Cutting a 15-site piece of the square lattice into fragments: lower bounds in the Hubbard model

The sites, with one orbital each, lie on a square grid:

 1   2   3
 4   5   6
 7   8   9  10
        11  12  13
            14  15

The 20 nearest-neighbour bonds are 1–2–3, 4–5–6, 7–8–9–10, 11–12–13, 14–15, 1–4, 2–5, 3–6, 4–7, 5–8, 6–9, 9–11, 10–12, 12–14 and 13–15. The Hamiltonian is H = −t Σ hᵢⱼ + U Σ nᵢ↑nᵢ↓, where hᵢⱼ = Σσ (c†ᵢσ cⱼσ + h.c.) hops along a bond. Here t = 1 and U = 6, so energies are in units of t.

We bound E₀, the lowest energy of this finite lattice model with 10 electrons, using interacting pieces of at most six sites.

Bounds are rounded outwards (lower ones down, upper ones up, after a tiny safety margin that can shift even round values), unless marked “about”. Gaps and percentages come from the printed numbers.

From above, the best determinant found, which breaks spin symmetry with |n↑ − n↓| up to 0.84, gives −10.524 and a matrix-product state of bond dimension 200 gives E₀ ≤ −13.111, with a hopping energy of −15.6. For a lower bound, put xᵢ = nᵢ − 1 and qᵢ = xᵢ²/2. Since Σxᵢ = −5, the on-site terms equal 6Σqᵢ − 15, and any multiple μ(Σxᵢ + 5) can be subtracted. If H is cut into pieces, E₀ is at least the sum of their lowest eigenvalues, each taken over all electron numbers N and spins S (Anderson's bound).

Start with the bonds. Each term is shared equally among those of the 20 pieces that contain it. Here μ = −3.6, which leaves a constant of 3. Like pieces share a row.

piece | how many | N, S | energy ≥
−h₁₂ + 3q₁ + 2q₂ + 1.8x₁ + 1.2x₂ | 6 | 1, 1/2 | −1.252
−h₂₅ + 2q₂ + 1.5q₅ + 1.2x₂ + 0.9x₅ | 6 | 2, 0 | −1.317
−h₉,₁₀ + 1.5q₉ + 3q₁₀ + 0.9x₉ + 1.8x₁₀ | 6 | 2, 0 | −1.232
−h₁₃,₁₅ + 3(q₁₃ + q₁₅) + 1.8(x₁₃ + x₁₅) | 2 | 1, 1/2 | −1.301

So E₀ ≥ 3 − 6×1.252 − 6×1.317 − 6×1.232 − 2×1.301 = −22.408. The pieces' ground states disagree: ⟨q₁₃⟩ is 0.144 in {12, 13} but 0.250 in {13, 15} (the symmetry-averaged trial state has 0.218). Moving a little of a term to the piece where it contributes the higher energy raises the sum.

The next table tunes the shares, then adds a free-electron piece that spans the whole graph (its minimum is −Σ|one-electron levels|), and then lets overlapping pieces trade terms Sᵢ·Sⱼ, xᵢxⱼ and longer hops that cancel in the sum. Each entry has its own tuned μ.

pieces | how many | sites in each | equal | tuned | free piece | trades | gap/hopping energy | seconds
bonds | 20 | 2 | −22.39 | −21.78 | −17.63 | −17.63 | 29% | 0.6
stars (a site and its neighbours) | 15 | 3–5 | −18.26 | −16.15 | −16.01 | −15.30 | 14% | 2.5
connected triples | 38 | 3 | −21.47 | −20.43 | −17.39 | −16.40 | 21% | 5.0
squares | 6 | 4 | −15.17 | −15.12 | −15.00 | −14.91 | 12% | 0.7
connected sets of four | 66 | 4 | −18.69 | −15.08 | −15.00 | −14.80 | 11% | 23
fused squares (joined in pairs where they share a bond) | 6 | 4–6 | −14.69 | −14.27 | −14.27 | −14.18 | 6.9% | 6.0

For the fused squares, the three steps remove 27%, 0% and 6% of the equal shares' gap. Without the free piece, the tuned bonds and connected triples do worse than simply dropping U, which gives about −18.65.

Here is a whole certificate on the fused squares, with the shares from the column “tuned” rounded. Here μ = −2.15, which leaves a constant of −4.25. Copies are images under the symmetries of H. A piece's slack is its mean in the symmetry-averaged trial state less its bound.

piece | copies | N, S | energy ≥ | slack
−0.65(h₁₂ + h₂₃) − 0.35h₁₄ − 0.4h₂₅ − 0.3(h₃₆ + h₄₅) − 0.25h₅₆ + 3q₁ + 3.95q₂ + 2.9q₃ + 1.05q₄ + 1.45q₅ + 0.85q₆ + 1.075x₁ + 1.35x₂ + 1.05x₃ + 0.4x₄ + 0.525x₅ + 0.35x₆ | 2 | 5, 1/2 | −1.417 | 0.090
−0.35(h₂₃ + h₈₉) − 0.3(h₂₅ + h₅₈) − 0.7h₃₆ − 0.45h₅₆ − 0.65h₆₉ + q₂ + 3.1q₃ + 1.55q₅ + 4.1q₆ + 1.05q₈ + 1.45q₉ + 0.4(x₂ + x₈) + 1.1x₃ + 0.55x₅ + 1.4x₆ + 0.65x₉ | 2 | 4, 0 | −1.667 | 0.235
−(h₉,₁₀ + h₉,₁₁ + h₁₀,₁₂ + h₁₁,₁₂) + 3.1q₉ + 6(q₁₀ + q₁₁) + 2.9q₁₂ + 0.85x₉ + 2.15(x₁₀ + x₁₁) + 1.05x₁₂ | 1 | 3, 1/2 | −2.041 | 0.366
−(h₁₂,₁₃ + h₁₂,₁₄ + h₁₃,₁₅ + h₁₄,₁₅) + 3.1q₁₂ + 6(q₁₃ + q₁₄ + q₁₅) + 1.1x₁₂ + 2.15(x₁₃ + x₁₄ + x₁₅) | 1 | 3, 1/2 | −1.854 | 0.185

So E₀ ≥ −4.25 − 2×1.417 − 2×1.667 − 2.041 − 1.854 = −14.313. The slacks of all copies add up to 1.201, which is this certificate's gap up to rounding, and 39% of that lies in the piece on {2, 3, 5, 6, 8, 9} and its image. The best entry in the table of all the cuts gives −14.18 ≤ E₀ ≤ −13.111.